Energy bounds for the spin-½ transverse-field Ising chain with bronze-mean bonds

An infinite chain has spins Sₙ of length ½ (ħ = 1). A bond of type A adds −0.5 SˣₙSˣₙ₊₁ to H, and one of type B adds −SˣₙSˣₙ₊₁. Each site adds −0.75 Sᶻₙ. The letters are those of the infinite word that A → AAAB, B → A generates. Bound the ground-state energy per site, e.

Bounds are rounded outwards (lower ones down, upper ones up). Gaps come from the printed bounds.

The word begins AAABAAABAAABAAAABAAABAAA. The letter counts transform by [[3, 1], [1, 0]], with leading eigenvalue (3 + √13)/2, so A and B have frequencies (1 + √13)/6 and (5 − √13)/6. Counting longer words in the substituted ones gives theirs likewise. Share each term equally among the windows of three spins that hold it. H is the sum of the windows' operators, so e is at least the mean of their lowest levels.

bonds | frequency | operator | lowest level
AA | (−2 + √13)/3 | −0.25 Sˣ₁Sˣ₂ − 0.25 Sˣ₂Sˣ₃ − 0.25 Sᶻ₁ − 0.25 Sᶻ₂ − 0.25 Sᶻ₃ | −0.3906
AB | (5 − √13)/6 | −0.25 Sˣ₁Sˣ₂ − 0.5 Sˣ₂Sˣ₃ − 0.25 Sᶻ₁ − 0.25 Sᶻ₂ − 0.25 Sᶻ₃ | −0.4130
BA | (5 − √13)/6 | −0.5 Sˣ₁Sˣ₂ − 0.25 Sˣ₂Sˣ₃ − 0.25 Sᶻ₁ − 0.25 Sᶻ₂ − 0.25 Sᶻ₃ | −0.4130

So e ≥ −0.4011.

On four spins equal shares give −0.3984. Shares may depend on the word, if they still add up along the chain. These optimized and rounded ones do better:

bonds | frequency | operator | lowest level
AAA | (−3 + √13)/2 | −0.12 Sˣ₁Sˣ₂ − 0.26 Sˣ₂Sˣ₃ − 0.12 Sˣ₃Sˣ₄ − 0.38 Sᶻ₂ − 0.36 Sᶻ₃ − 0.01 Sᶻ₄ | −0.3859
AAB | (5 − √13)/6 | −0.12 Sˣ₁Sˣ₂ − 0.24 Sˣ₂Sˣ₃ − 0.2 Sˣ₃Sˣ₄ − 0.36 Sᶻ₂ − 0.28 Sᶻ₃ − 0.03 Sᶻ₄ | −0.3517
ABA | (5 − √13)/6 | −0.14 Sˣ₁Sˣ₂ − 0.6 Sˣ₂Sˣ₃ − 0.14 Sˣ₃Sˣ₄ − 0.02 Sᶻ₁ − 0.44 Sᶻ₂ − 0.44 Sᶻ₃ − 0.03 Sᶻ₄ | −0.4961
BAA | (5 − √13)/6 | −0.2 Sˣ₁Sˣ₂ − 0.24 Sˣ₂Sˣ₃ − 0.12 Sˣ₃Sˣ₄ − 0.02 Sᶻ₁ − 0.28 Sᶻ₂ − 0.34 Sᶻ₃ − 0.01 Sᶻ₄ | −0.3422

So e ≥ −0.3935.

From above, cut the chain into blocks in symmetrized ground states, so that cut bonds average to zero. For example, open blocks have ground energies −0.760 for A, −0.791 for B, −1.531 for AAA, −1.562 for AAB and −1.562 for ABA. Optimized cuts give e ≤ −0.3868 for blocks of up to 2 spins, −0.3899 for 4, −0.3907 for 6, −0.3913 for 8, −0.3916 for 10, −0.39177 for 12 and −0.39189 for 14. With up to six, the main blocks are BAAAB (32% of the spins), ABAA (15%) and AABAA (14%). After 6 substitutions A and B become blocks of 1549 and 469 spins that tile the chain with the frequencies of A and B. On them, matrix-product states of bond dimension 16 have energies of at most −608.293 and −184.138, so the mean energy over the mean length gives e ≤ −0.392693.

In the optimized lower bounds below, each window may pass to the next any operator on their common spins, which can beat the shares printed above. A gap is the distance to −0.392693, as a fraction of |e| ≈ 0.392693.

spins | words | equal shares | gap | optimized | gap | time
3 | 3 | −0.4011 | 2.1% | −0.3956 | 0.74% | 0.1 s
4 | 4 | −0.3984 | 1.5% | −0.39337 | 0.17% | 0.2 s
5 | 5 | −0.3970 | 1.1% | −0.39288 | 0.048% | 0.3 s
6 | 6 | −0.3962 | 0.89% | −0.392750 | 0.015% | 1 s

Hence −0.392750 ≤ e ≤ −0.392693. The lower bound comes from the optimized windows of six spins in this table, by a separate certificate that is not printed.